An electron in a layer with a Coulomb-like wall potential and an electric field: local-energy bounds

In effective atomic units, H = −½ d²/dz² − 0.25/z + 0.01z − 0.5/(10 − z) acts in the 1D continuum region 0 < z < 10, with ψ = 0 on both walls. The electric force is 0.01, towards the left wall. Bound E, the second level, from both sides.

Bounds are rounded outwards (lower ones down, upper ones up). Gaps come from the printed numbers.

Put z = 10x and write ψ = f(x). On 0 < x < 1,
  Hf = [−(x − x²)f″ − (5 + 5x − 20x² + 20x³)f]/(200x − 200x²).
The boundary conditions are f(0) = 0 and f(1) = 0. Any such f with one simple node and a bounded local energy e = Hf/f is the second eigenfunction of H − e, with eigenvalue 0, so E lies between the extremes of e. The node is put at x = 13/23. For e to stay finite, f needs f″(0) = −5f′(0), f″(1) = 10f′(1) and f″(13/23) = 0.

The simplest choice is f = 1770782x − 4426955x² − 304200x³ + 9766510x⁴ − 12221510x⁵ + 5415373x⁶ = x(1 − x)(13 − 23x)(136214 + 36673x − 162838x² + 235451x³). Then e = (96187 − 559786x + 382143x² − 651352x³ + 941804x⁴)/(5448560 + 1466920x − 6513520x² + 9418040x³), which is least near x = 0.57 and greatest at x = 1, so −0.0203 ≤ E ≤ 0.0213.

Degree 7 allows:
  f = x(1 − x)(13 − 23x)(1690 + 455x − 233x² − 299x³ + 1587x⁴) = 21970x − 54925x² + 19461x³ + 14966x⁴ + 26036x⁵ − 64009x⁶ + 36501x⁷,
  f′ = 21970 − 109850x + 58383x² + 59864x³ + 130180x⁴ − 384054x⁵ + 255507x⁶,
  f″ = −109850 + 116766x + 179592x² + 520720x³ − 1920270x⁴ + 1533042x⁵,
  (200x − 200x²)·Hf = −61841x² + 553894x³ − 2051163x⁴ + 3723700x⁵ − 3353347x⁶ + 1891982x⁷ − 1983405x⁸ + 2010200x⁹ − 730020x¹⁰,
  e = (−4757 + 24677x − 43179x² + 3275x³ − 5980x⁴ + 31740x⁵)/(338000 + 91000x − 46600x² − 59800x³ + 317400x⁴).
Expand both polynomials in x^j(1 − x)^(5 − j):
j | numerator | denominator | ratio
0 | −4757 | 338000 | −0.0141
1 | 892 | 1781000 | 0.0005
2 | 7959 | 3697400 | 0.0022
3 | −25770 | 3726400 | −0.0069
4 | −54044 | 2112000 | −0.0256
5 | 5776 | 640000 | 0.0090
The denominators are positive, so f has no other zero and e is a weighted mean of the ratios. Rows 4 and 5, rounded outwards, prove −0.0256 ≤ E ≤ 0.0091. Subdivision sharpens that to −0.0141 ≤ E ≤ 0.0091, with e least at x = 0.

Degree 10 does better:
  f = x(1 − x)(13 − 23x)(1352 + 364x − 579x² + 1013x³ − 47x⁴ + 626x⁵ − 666x⁶ + 437x⁷) = 17576x − 43940x² + 10465x³ + 42385x⁴ − 50396x⁵ + 33129x⁶ − 32275x⁷ + 44055x⁸ − 31050x⁹ + 10051x¹⁰,
  f′ = 17576 − 87880x + 31395x² + 169540x³ − 251980x⁴ + 198774x⁵ − 225925x⁶ + 352440x⁷ − 279450x⁸ + 100510x⁹,
  f″ = −87880 + 62790x + 508620x² − 1007920x³ + 993870x⁴ − 1355550x⁵ + 2467080x⁶ − 2235600x⁷ + 904590x⁸,
  (200x − 200x²)·Hf = −18850x² + 73065x³ + 21970x⁴ − 873635x⁵ + 3074155x⁶ − 5682520x⁷ + 6314280x⁸ − 4513295x⁹ + 2536185x¹⁰ − 1552355x¹¹ + 822020x¹² − 201020x¹³,
  e = (−290 + 31x + 1771x² − 7419x³ + 11348x⁴ − 7846x⁵ + 2941x⁶ − 2664x⁷ + 1748x⁸)/(54080 + 14560x − 23160x² + 40520x³ − 1880x⁴ + 25040x⁵ − 26640x⁶ + 17480x⁷).
Expand both polynomials in x^j(1 − x)^(8 − j):
j | numerator | denominator | ratio
0 | −290 | 54080 | −0.00536
1 | −2289 | 447200 | −0.00512
2 | −6132 | 1593000 | −0.00385
3 | −12382 | 3235800 | −0.00383
4 | −18397 | 4148520 | −0.00443
5 | −16379 | 3497600 | −0.00468
6 | −7603 | 1915000 | −0.00397
7 | −3500 | 630000 | −0.00556
8 | −380 | 100000 | −0.00380
Rows 7 and 8 prove −0.00556 ≤ E ≤ −0.00380.

The next level is Δ ≈ 0.224 higher. Polynomials that share a numerical solution's node, near x = 0.5652, are fitted to flatten e about its energy. Checked exactly, they give:
degree | lower | upper | gap/Δ | seconds
8 | −0.0057 | −0.0021 | 0.016 | 0.01
10 | −0.00457 | −0.00443 | 6.3e-4 | 0.02
12 | −0.0044984 | −0.0044952 | 1.4e-5 | 0.03
14 | −0.004496829 | −0.004496763 | 2.9e-7 | 0.04

At E ≈ −0.004497 the eigenfunction's series begins x − 2.5x² + 0.567x³ + 2.49x⁴ − 2.63x⁵, and f/17576 begins x − 2.5x² + 0.595x³ + 2.41x⁴ − 2.87x⁵. The printed f of degree 10 has ⟨z⟩ ≈ 4.605, against 4.601 for the eigenfunction (both uncertified). Its bounds are 0.0079 Δ apart, while its mean energy is only 3.0e-7 Δ above E (from unrounded values). With the node held at 13/23, the fit of degree 14 gives only −0.004525 ≤ E ≤ −0.004480, a gap of 2.0e-4 Δ.

Local-energy bounds on the first levels:
level | lower | upper
1 | −0.10022 | −0.10021
2 | −0.00450 | −0.00449
3 | 0.21939 | 0.21940